Ground state of 19 particles with the inverse-cube repulsion 1/r³ on a sphere under gravity

19 identical classical particles lie on the sphere ρ² + z² = 1, each with the energy U = (1 + z) (ρ is the distance from the z axis). Each of the 171 pairs adds v = 1/r³, with r the straight-line distance. Enclose the lowest energy E₀ over all configurations.

Bounds are rounded outwards (lower ones down, upper ones up). Gaps come from the printed bounds.

The tangent in r² at r = 1.45 gives v ≥ 0.82004 − 0.23402r² (rounded outwards). All points lie in a ball of squared radius 1, so Σ_pairs r² ≤ 361, while U ≥ 0, and E₀ ≥ 55.7.

The best of 600 numerical descents (point group C2v), with its particles grouped by place on the meridian, and with distances and energies from the unrounded positions:
particles | ρ | z | azimuths φ (°) | nearest r | ΣU | Σv within
4 | 0.589 | 0.808 | 42 138 222 318 | 0.79 | 7.23 | 8.29
2 | 0.947 | 0.322 | 90 270 | 0.777 | 2.64 | 0.15
6 | 0.99 to 1 | 0.04 to 0.15 | 0 46 134 180 226 314 | 0.78 to 0.79 | 6.48 | 10.56
6 | 0.75 to 0.84 | −0.66 to −0.54 | 30 90 150 210 270 330 | 0.76 to 0.8 | 2.29 | 15.41
1 | 0 | −1 | – | 0.829 | 0 | 0
Pairs between rows add 7.60 (1 with 2), 15.51 (1 with 3), 5.07 (1 with 4), 0.58 (1 with 5), 10.72 (2 with 3), 5.78 (2 with 4), 0.47 (2 with 5), 24.30 (3 with 4), 1.90 (3 with 5), 9.31 (4 with 5). The total, verified and rounded up, gives E₀ ≤ 134.3.

Let K(x, x′) = Σ_m K_m(s, s′) cos m(φ − φ′), s being the place on the meridian. If each K_m is a positive semidefinite form in a few functions of s, then Σ_ij K, with i = j included, is a sum of squares. Subtracting it and sharing the one-body terms among the pairs gives E₀ ≥ 171 min [v − 2K(x, x′) + W(x) + W(x′)] with W = [U − K(x, x)]/18. With functions adapted to the trial configuration above, a semidefinite program picks K at sampled positions, and the minimum is then bounded rigorously on small cells that cover all positions. Its dual, the relaxed optimum, is a pair distribution that no configuration need have. The table gives its (uncertified) particle count and mean z in zones cut midway between the rows above. Gaps are relative to 19a|v′(a)| = 122, with a = 0.777 the median nearest distance.
functions for m = 0, 1, … | relaxed optimum | lower bound | gap | seconds
4 3 1 | 3.53 at 0.7, 2.35 at 0.51, 5.25 at 0.02, 5.71 at −0.5, 2.16 at −0.99 | 94.0 | 33% | 4.4
6 3 3 1 1 | 2.38 at 0.83, 5.73 at 0.44, 2.72 at −0.15, 7.09 at −0.56, 1.08 at −0.96 | 113.3 | 17% | 4.0
8 5 5 4 3 1 1 | 3.87 at 0.78, 3.4 at 0.39, 4.61 at −0.06, 5.98 at −0.59, 1.14 at −0.94 | 130.6 | 3.0% | 4.8
11 8 7 6 5 5 4 2 1 1 | 3.64 at 0.8, 3.56 at 0.4, 4.22 at −0.01, 6.67 at −0.57, 0.91 at −0.96 | 132.3 | 1.6% | 5.8
13 12 11 10 9 8 7 6 5 4 2 1 1 | 3.62 at 0.8, 3.42 at 0.42, 4.78 at −0.02, 6.3 at −0.59, 0.88 at −0.96 | 132.6 | 1.4% | 12

A harmonic costs nothing on a thin ring where its own sum vanishes. On the trial's first row of 6, the unrounded angles give Σ_ij cos m(φ − φ′) = 0, 3.27, 0, 3.93, 0, 6.61, 0, 35.13, 0, 1.11, 0, 3.37 for m = 1 to 12. Of the best kernel's gap of 1.7 (with shares from unrounded values), 41% is the trial's Σ_ij K, led by m = 2 (15%), m = 4 (11%), m = 0 (7%) and m = 6 (4%). Passing from sampled positions to whole cells loses 8%, and the rest is pairs above the minimum.

The number n of particles with z > cos(7π/16) ≈ 0.195 is 6 in the trial and 7.46 in the best kernel's relaxed optimum. Adding up the table's zones by their means would give 7.04, but the cut runs through a zone. Once n is fixed, pairs with two, one or no particles there can have separate minima. For n = 6 a new kernel gives 15 × 0.7744 + 78 × 0.7753 + 78 × 0.7759 ≥ 132.6. One more kernel is made for n = 0 to 5 together and one for n = 7 to 19 together (33 s in all), and each n takes the best bound from any kernel, the earlier ones included:
n | E, at least
0 | 134.1
1 | 133.9
2 | 133.7
3 | 133.4
4 | 133.1
5 | 132.7
6 to 19 | 132.6
No value of n is ruled out. In all, 132.6 ≤ E₀ ≤ 134.3, a gap of 1.4% against the tangent's 64%.